The Lipkin–Meshkov–Glick model with 10 fermions: bounds from sums of squares

Ten fermions occupy two 10-fold levels a distance 25 apart, in the multiplet of largest quasi-spin. They have the pair-scattering term −(S₊² + S₋²)/2, an exchange term −(S_x² + S_y²) and a one-body mixing −2.5 S_x. On the 11 states of S = 5, with [S_x, S_y] = iS_z,
H = −2 S_x² − 2.5 S_x + 25 S_z.
Bound the lowest eigenvalue E.

Bounds are rounded outwards (lower ones down, upper ones up). Gaps and percentages come from the printed numbers, unless stated otherwise.

A coherent state along the unit vector n has ⟨S_x²⟩ = 22.5 n_x² + 2.5, so ⟨H⟩ = −45 n_x² − 12.5 n_x + 125 n_z − 5. At n = (0.3, 0, −√0.91), E ≤ −132.04. At the unrounded minimum the curvatures of ⟨H⟩/S are 9.895 and 26.24, so harmonic fluctuations would lower its −132.043 by (√26.24 − √9.895)²/4, to −133.020 (uncertified). With m the projection on the unrounded best n, the states m = 4 and 3 lie 18.1 and 37.6 above m = 5, and |⟨5|H|3⟩| ≈ 6.09. Mixing m ≥ 3 gives E ≤ −133.012, m ≥ 1 gives E ≤ −133.091 and m ≥ −3 gives E ≤ −133.098.

Berezin–Lieb. H is an integral over coherent-state projectors, which resolve the identity, of a function found by S_x → 6 n_x and S_x² → 6·6.5 n_x² − 3. So E is at least that function's minimum on the sphere. The function is −78 n_x² − 15 n_x + 150 n_z + 6. Adding 91.26 (n² − 1) and completing squares, E ≥ 6 − 91.26 − 7.5²/13.26 − 75²/91.26 ≥ −151.14.

Real squares. Adding 2.53 times the Casimir S_x² + S_y² + S_z² = 30 gives H + 75.9 = 0.53 S_x² + 2.53 S_y² + 2.53 S_z² − 2.5 S_x + 25 S_z. Completing each square, E ≥ −75.9 − 1.25²/0.53 − 12.5²/2.53 ≥ −140.61. Equality would need the sharp values S_x ≈ 2.36, S_y = 0 and S_z ≈ −4.94, against ΔS_x ΔS_y ≥ |⟨S_z⟩|/2 ≈ 2.47.

Complex squares are positive too, and bring in the commutators:
A = 0.53 S_x − 1.01 iS_y − 0.635, A†A = 0.2809 S_x² + 1.0201 S_y² − 0.6731 S_x + 0.5353 S_z + 0.403225,
B = 2.53 S_z − 1.23 iS_y + 11.995, B†B = 1.5129 S_y² + 6.4009 S_z² − 3.1119 S_x + 60.6947 S_z + 143.880025.
With 2.53 times the Casimir,
H + 75.9 = 0.53 S_x² + 2.53 S_y² + 2.53 S_z² − 2.5 S_x + 25 S_z = A†A/0.53 + B†B/2.53 + r S_y² − 0.635²/0.53 − 11.995²/2.53,
where r = 2.53 − 1.01²/0.53 − 1.23²/2.53 ≈ 0.0073 > 0. So E ≥ −75.9 − 0.635²/0.53 − 11.995²/2.53 ≥ −133.54.

Diagonalization gives E ≤ −133.09805, which is about 1.06 below the best coherent state's −132.043. Gaps are shares of that 1.06. The ground state's unrounded moments give ⟨A†A/0.53⟩ ≈ 0.15, ⟨B†B/2.53⟩ ≈ 0.27 and ⟨r S_y²⟩ ≈ 0.011. The harmonic estimate is too high by 7.4%. The best sums of squares of polynomials of degree d in the spin give these bounds, beside the (uncertified) moments of their dual solutions. Each row has its own certificate, which isn't printed, so d = 1 can beat the rounded squares above.
d | operators | E ≥ | gap | ⟨S_x²⟩ | ⟨S_y²⟩ | ⟨S_z²⟩ | ⟨S_x⟩ | ⟨S_z⟩ | time
1 | 4 | −133.52129 | 40% | 5.98 | 1.24 | 22.78 | 1.20 | −4.74 | 20 ms
2 | 9 | −133.09807 | 0.0019% | 5.47 | 1.55 | 22.97 | 1.34 | −4.75 | 70 ms
exact | – | −133.09806 | – | 5.47 | 1.55 | 22.97 | 1.34 | −4.75 | –

For other spins, with the linear terms multiplied by S/5, the energy, that scale and each method's gap are below. The row S = 5 uses the figures above, and the others unrounded ones.
S | E ≤ | scale | Berezin–Lieb | real squares | d = 1 | d = 2
5/2 | −34.61 | 0.451 | 2197% | 805% | 97% | ≤0.01%
5 | −133.09 | 1.06 | 1702% | 709% | 40% | 0.0019%
10 | −521.39 | 2.21 | 1575% | 697% | 17% | ≤0.01%
20 | −2063.49 | 4.45 | 1547% | 704% | 7.5% | ≤0.01%